A polyomino of 13 squares in the magnetic field B = 1.5

· · ■ · ·
· ■ ■ ■ ■
■ ■ ■ ■ ■
■ ■ ■ · ·

These unit squares have the origin at the picture's lower left corner. Bound the lowest eigenvalue λ₁ of the continuum (−i∇ − A)², with curl A = B and hard walls.

Bounds, including that on |A|, are rounded outwards (lower ones down, upper ones up). Percentages come from the printed bounds.

The flux is 1.5×13/2π = 3.10 quanta. Take A = B(0.1x − 0.6y + 1, 0.4x − 0.1y − 0.9).

hull corner | A/B | squared
(5, 1) | (0.9, 1) | 1.81
(5, 3) | (−0.3, 0.8) | 0.73
(3, 4) | (−1.1, −0.1) | 1.22
(2, 4) | (−1.2, −0.5) | 1.69
(0, 2) | (−0.2, −1.1) | 1.25
(0, 0) | (1, −0.9) | 1.81
(3, 0) | (1.3, 0.3) | 1.78

So |A| ≤ 1.35B, and by the triangle inequality no √λₙ moves faster than 1.35 per unit of B. If the bound so carried for level n exceeds Ritz value n − 1, Lehmann–Goerisch restores tight lower bounds below n. Each step thus spends at least one level. At B = 0, where Lehmann–Goerisch starts the chain from Liu's bound on a higher level, 2.1467 ≤ λ₁ ≤ 2.1470. Each row carries one bound to the next field, checks it against the Ritz value below it, and encloses λ₁ there.

at the old B | new B | carried bound | Ritz | λ₁
λ₂₂ ≥ 28.01 | 0.08 | (√28.01 − 0.108)² ≥ 26.87 | λ₂₁ ≤ 26.57 | 2.147 to 2.148
λ₂₁ ≥ 26.36 | 0.17 | (√26.36 − 0.1215)² ≥ 25.12 | λ₂₀ ≤ 24.83 | 2.150 to 2.152
λ₁₉ ≥ 24.36 | 0.18 | (√24.36 − 0.0135)² ≥ 24.22 | λ₁₈ ≤ 23.95 | 2.151 to 2.152
λ₁₈ ≥ 23.79 | 0.28 | (√23.79 − 0.135)² ≥ 22.49 | λ₁₇ ≤ 22.33 | 2.158 to 2.159
λ₁₇ ≥ 22.11 | 0.39 | (√22.11 − 0.1485)² ≥ 20.73 | λ₁₆ ≤ 20.53 | 2.168 to 2.170
λ₁₆ ≥ 20.47 | 0.44 | (√20.47 − 0.0675)² ≥ 19.86 | λ₁₅ ≤ 19.71 | 2.174 to 2.176
λ₁₅ ≥ 19.63 | 0.49 | (√19.63 − 0.0675)² ≥ 19.03 | λ₁₄ ≤ 18.91 | 2.181 to 2.183
λ₁₄ ≥ 18.80 | 0.57 | (√18.80 − 0.108)² ≥ 17.87 | λ₁₃ ≤ 17.76 | 2.194 to 2.195
λ₁₃ ≥ 17.65 | 0.74 | (√17.65 − 0.2295)² ≥ 15.77 | λ₁₂ ≤ 15.69 | 2.226 to 2.227
λ₁₁ ≥ 15.26 | 0.93 | (√15.26 − 0.2565)² ≥ 13.32 | λ₁₀ ≤ 13.24 | 2.272 to 2.273
λ₁₀ ≥ 13.13 | 0.95 | (√13.13 − 0.027)² ≥ 12.93 | λ₉ ≤ 12.87 | 2.277 to 2.279
λ₉ ≥ 12.79 | 1.01 | (√12.79 − 0.081)² ≥ 12.21 | λ₈ ≤ 12.16 | 2.294 to 2.296
λ₈ ≥ 12.11 | 1.17 | (√12.11 − 0.216)² ≥ 10.65 | λ₇ ≤ 10.52 | 2.344 to 2.346
λ₇ ≥ 10.48 | 1.25 | (√10.48 − 0.108)² ≥ 9.792 | λ₆ ≤ 9.608 | 2.372 to 2.373
λ₆ ≥ 9.551 | 1.45 | (√9.551 − 0.27)² ≥ 7.955 | λ₅ ≤ 7.906 | 2.448 to 2.449
λ₅ ≥ 7.841 | 1.5 | (√7.841 − 0.0675)² ≥ 7.467 | λ₄ ≤ 6.766 | 2.46929 to 2.46968

After 16 steps with 1766 quintic functions (8.1 s), 2.46929 ≤ λ₁ ≤ 2.46968, a width of 0.12% of the magnetic shift, which is about 2.46968 − 2.1467 = 0.32298. Also 3.657 ≤ λ₂ ≤ 3.659 and 5.023 ≤ λ₃ ≤ 5.025. The Landau bound λ₁ ≥ B reaches 61% of λ₁, and the diamagnetic bound, which is the field-free 2.1467, reaches 87%. Uncertified, the field-free state has the position covariance C ≈ [0.533, 0.167; 0.167, 0.316], so its shift B² det C/tr C ≈ 0.372 in the best linear gauge is 1.15 times the true one.